Bottom of the lowest band, from local energies, in a monoclinic lattice with space group P2₁/m

A particle in the infinite continuum has H = −∇² + V, where

V = 0.6 C₁ + 0.6 C₂ − C₃
C₁ = cos x
C₂ = cos z
C₃ = sin x sin y

The coordinates are the phases bᵢ·r of the cell's reciprocal basis, so ∇² = ∂x² + 0.5∂x∂z + 1.25∂y² + 1.5∂z², with energies in units of ħ²b₁²/2m. Reciprocal vectors G = (h, j, l) have integer entries, and |G|² = h² + 0.5hl + 1.25j² + 1.5l². Bound the least energy E₀, which is measured from V's mean.

Bounds are rounded outwards (lower ones down, upper ones up). Percentages come from the printed numbers.

Term by term V ≥ −(0.6×1 + 0.6×1 + 1×1) = −2.2, and subdividing the cell proves V ≥ v = −1.77. To improve on E₀ ≥ −1.77, write H = (∇ + ∇S)†·(∇ + ∇S) + ε, with S real and periodic. Here ε = V + ∇²S − |∇S|² is the local energy of exp(−S). The first term is nonnegative and annihilates exp(−S), so min ε ≤ E₀ ≤ max ε (Barta).

Build S from C₁, C₂ and C₃. Each symmetrized wave C below has −∇²C = tC, so its coefficient in ∇Cᵢ·∇Cⱼ is that in CᵢCⱼ times (tᵢ + tⱼ − t)/2.

wave | t | size at most
C₁ | 1 | 1
C₂ | 1.5 | 1
C₃ | 2.25 | 1
C₄ = cos(x − z) | 2 | 1
C₅ = cos(x + z) | 3 | 1
C₆ = sin(x − z) sin y | 3.25 | 1
C₇ = cos 2x | 4 | 1
C₈ = sin(x + z) sin y | 4.25 | 1
C₉ = cos 2y | 5 | 1
C₁₀ = sin 2x sin y | 5.25 | 1
C₁₁ = cos 2z | 6 | 1
C₁₂ = cos 2x cos 2y | 9 | 1

C₁² = 1/2 + (1/2) C₇, so |∇C₁|² = 1/2 − (1/2) C₇
C₁C₂ = (1/2) C₄ + (1/2) C₅, so ∇C₁·∇C₂ = (1/8) C₄ − (1/8) C₅
C₁C₃ = (1/2) C₁₀, so ∇C₁·∇C₃ = −(1/2) C₁₀
C₂² = 1/2 + (1/2) C₁₁, so |∇C₂|² = 3/4 − (3/4) C₁₁
C₂C₃ = (1/2) C₆ + (1/2) C₈, so ∇C₂·∇C₃ = (1/8) C₆ − (1/8) C₈
C₃² = 1/4 − (1/4) C₇ − (1/4) C₉ + (1/4) C₁₂, so |∇C₃|² = 9/16 − (1/16) C₇ + (1/16) C₉ − (9/16) C₁₂

For S = s₁C₁ + s₂C₂ + s₃C₃, ε has mean −0.5 s₁² − 0.75 s₂² − 0.5625 s₃², and its terms include C₁ times 0.6 − s₁, C₂ times 0.6 − 1.5 s₂ and C₃ times −1 − 2.25 s₃.

The coefficients 0.6, 0.4 and −4/9 would make ∇²S cancel V. Tuned for a term-by-term estimate, S = 0.18 C₁ + 0.4 C₂ − 0.44 C₃ gives
ε = −0.2451 + 0.42 C₁ − 0.01 C₃ − 0.018 C₄ + 0.018 C₅ + 0.044 C₆ + 0.0283 C₇ − 0.044 C₈ − 0.0121 C₉ − 0.0792 C₁₀ + 0.12 C₁₁ + 0.1089 C₁₂.
The waves add up to at most 0.9025 in size, so E₀ ≥ −1.148.

Tuned for the true minimum, S = 0.37 C₁ + 0.29 C₂ − 0.35 C₃ gives
ε = −0.20043125 + 0.23 C₁ + 0.165 C₂ − 0.2125 C₃ − 0.026825 C₄ + 0.026825 C₅ + 0.025375 C₆ + 0.07610625 C₇ − 0.025375 C₈ − 0.00765625 C₉ − 0.1295 C₁₀ + 0.063075 C₁₁ + 0.06890625 C₁₂.
Subdivision proves −0.589 ≤ ε ≤ 0.48 everywhere.

Since min ε is concave in S, it can be maximized numerically, and then proved by subdivision. The listed waves join S in order of their terms' sizes in the last ε above. The shortfall is measured from the upper end of −0.36488 ≤ E₀ ≤ −0.36487, which Ritz's method and a Schur complement give in 616 fully symmetric functions (the ground state is positive, so it has that symmetry).

waves in S | rounded coefficients of C₁, C₂, C₃ | E₀ ≥ | relative shortfall | time
C₁, C₂ and C₃ | 0.36, 0.29, −0.35 | −0.587 | 61% | 0.1 s
+ C₇, C₁₀ | 0.45, 0.29, −0.37 | −0.560 | 53% | 0.1 s
+ C₄, C₁₁, C₁₂ | 0.46, 0.35, −0.40 | −0.441 | 21% | 0.3 s
+ C₅, C₆, C₈, C₉ | 0.46, 0.36, −0.40 | −0.415 | 14% | 0.8 s
+ 12 more from the previous row's ε | 0.50, 0.38, −0.42 | −0.383 | 5.0% | 5.7 s
+ 24 more from the previous row's ε | 0.52, 0.38, −0.43 | −0.3702 | 1.5% | 1.8 s

Second-order perturbation theory gives −0.6²×(1/2)/1 − 0.6²×(1/2)/1.5 − 1²×(1/4)/2.25 ≈ −0.4111, which is provably too low, by about 13% of |E₀|.

Scale V by λ, and compare the first row's bound and relative shortfall with those of the Schur complement on the 5 functions of least t, which lowers λV among the rest to a floor proved afresh for each λ. Barta's bounds use the unrounded coefficients.

λ | E₀ at most | floor of λV | rounded coefficients in S | Barta | Schur
0.25 | −0.025456 | −0.442 | 0.13, 0.095, −0.11 | −0.0554 (118%) | −0.025479 (0.090%)
1 | −0.36487 | −1.77 | 0.36, 0.29, −0.35 | −0.587 (61%) | −0.386 (5.8%)
4 | −3.37 | −7.07 | 0.76, 0.70, −0.91 | −4.06 (20%) | −5.47 (62%)
16 | −20.0 | −28.3 | 1.5, 1.5, −2.1 | −21.5 (7.5%) | −31.1 (56%)

Barta's bound is the higher only at λ = 4 and 16.